Josephson array at offset charge 1/2 on the simple cubic lattice: moment bootstrap

On the infinite simple cubic lattice, each site has a phase θ and an integer charge n = −i∂/∂θ. A site has 6 neighbours. With ν = n − 1/2 and θ_ij = θ_i − θ_j,
H = ½ Σ ν_i² + (1/9) Σ_⟨ij⟩ ν_i ν_j − 0.2 Σ_⟨ij⟩ cos θ_ij.
Bound the ground-state energy per site, e.

Bounds and proved ranges are rounded outwards (lower ends down, upper ends up). Gaps come from the rounded bounds.

A first lower bound is an uncertainty relation. Let C + iS = 0.2 Σ_j exp i(θ − θ_j) around a site, so that C² + S² ≤ 1.44. For A = ν − iS, A†A ≥ 0 reads ν² ≥ C − S². Using 2ν_i ν_j ≥ −ν_i² − ν_j², a site's energy is at least (1/6)ν² − ½C ≥ (1/6)C² − (1/3)C − 0.24, so e ≥ −61/150. Using instead ν² ≥ 1/4 and C ≤ 1.2 gives −67/120.

Trial states give the upper bounds −0.120 from a mean-field product with ⟨n⟩ = 0.50 and |⟨exp iθ⟩| = 0.74; −0.128 from a product of clusters of 4 sites.

The bootstrap works with the moments of a large periodic lattice's ground state, which stays a ground state when averaged over the space group, complex conjugation, the global phase and (θ, ν) → (−θ, −ν). Let 1 be a neighbour of site 0, and average over the choices. Products are Weyl-ordered. Then
e = ½⟨ν²⟩ + (1/3)⟨ν₀ν₁⟩ − 0.6⟨cos(θ₀ − θ₁)⟩.
Minimizing this under constraints that the ground state obeys gives a lower bound. For any operators O, the matrix ⟨O†O′⟩ is positive (positivity), and ⟨[H, O]⟩ = 0 (stationarity). As no O can lower the energy, the matrix G(O, O′) = ½⟨O†[H, O′] + O′†[H, O]⟩ is positive too (stability). For example,
G(ν, ν) = 0.6⟨cos(θ₀ − θ₁)⟩
G(exp(iθ), exp(iθ)) = 1/2

The first rung is positivity for the operators 1, ν₀, and ν_j and exp ±iθ_0j for the 6 neighbours j of site 0. Later rungs add stationarity and stability, which grow with the moments in use, and these groups of operators (not counting any that the first rung has):
phases (25 operators): exp iθ within two steps
far (78 operators): ν and exp iθ_ij on bonds with an end within one step
two-step (66 operators): exp iθ_ik for two-step paths ijk that contain site 0
doubles (102 operators): exp 2iθ_ij on bonds at site 0, and exp ±i(θ_ji + θ_jk) for paths ijk that contain site 0
kicks (38 operators): exp iθ_i times 1, ν_i, ν_j or exp iθ_ij on the same bonds
currents (24 operators): ν_i exp ±iθ_ij there
integers: ⟨O†N(N − 1)O′⟩ is positive for phase factors O, as N = n₀ or n₀ + n_j is a whole number
Each dual certificate is checked in interval arithmetic. Its residual is controlled by a priori bounds from ⟨ν²⟩ ≤ 4.9, which holds because e is at most the energy of n = 0.

Each row keeps the earlier constraints. Where there was a choice, the first column shows the gap that each candidate would leave, and the best was taken. Gaps to −0.128 are relative to the best trial state's gain over the state n = 0, which is 5/24 + 0.128 ≈ 0.336.
gap if added | added | moments | largest matrix | e ≥ | gap | seconds (other candidates excluded)
– | first rung | 10 | 20 | −0.254 | 38% | 0.02
phases 38%, far 34%, two-step 28%, doubles 25%, kicks 22%, currents 22%, integers 38%, stationarity 38%, stability 38% | kicks | 29 | 38 | −0.201 | 22% | 0.04
phases 19%, far 21%, two-step 21%, doubles 22%, currents 21%, integers 22%, stationarity 22%, stability 20% | phases | 44 | 56 | −0.193 | 19% | 0.06
far 19%, two-step 19%, doubles 19%, currents 19%, integers 19%, stationarity 19%, stability 18% | stability | 319 | 56 | −0.188 | 18% | 0.4
far 18%, two-step 18%, doubles 18%, currents 18%, integers 18%, stationarity 18% | stationarity | 319 | 56 | −0.188 | 18% | 0.4
far 18%, two-step 18%, doubles 16%, currents 18%, integers 18% | doubles | 445 | 122 | −0.183 | 16% | 1
far 16%, two-step 16%, currents 15%, integers 16% | currents | 662 | 146 | −0.179 | 15% | 3
far 13%, two-step 15%, integers 15% | far | 935 | 224 | −0.173 | 13% | 6
two-step 13%, integers 13% | two-step | 1086 | 290 | −0.170 | 13% | 11
– | integers | 1164 | 290 | −0.169 | 12% | 18
The last rung has 43 stationarity equations. Its gap is 15% without far, 14% without currents, 14% without doubles, 13% without two-step, 13% without stationarity, 13% without stability, 13% without integers and still 12% without kicks or without phases.

Some optimal moments of the first and last rungs follow. They are uncertified, and quantities at an optimum use their unrounded values. Extremizing a moment on the last rung, with the energy held below the best trial state's, proves a range for it. A dash marks a first-rung moment that isn't in e, or a range that wasn't calculated.
moment | first rung | last rung | proved range
⟨ν²⟩ | 0.26 | 0.41 | 0.32 to 0.69
⟨cos(θ₀ − θ₁)⟩ | 0.61 | 0.59 | 0.42 to 0.65
⟨ν₀ν₁⟩ | −0.04 | −0.07 | −0.33 to −0.002
⟨cos(2θ₀ − 2θ₁)⟩ | – | 0.111 | –
In all, −0.169 ≤ e ≤ −0.128. Fitted to the last rung's moments, the operator A ≈ ν₀ − 0.25i Σ_j sin θ_0j + 0.058i Σ_j sin 2θ_0j has ⟨A†A⟩ = 0.0084 before rounding, against 0.41 for its first term alone, so its square is a nearly tight constraint.

With kicks, phases, stability, stationarity and doubles added, at other Josephson couplings:
factor | e ≥ | trial state's e | ⟨ν²⟩
1/4 | −0.008 | 0.041 | 0.005 to 0.38
1/2 | −0.043 | 0.020 | 0.01 to 0.65
2 | −0.571 | −0.504 | 0.50 to 1.20
4 | −1.478 | −1.388 | 0.88 to 1.57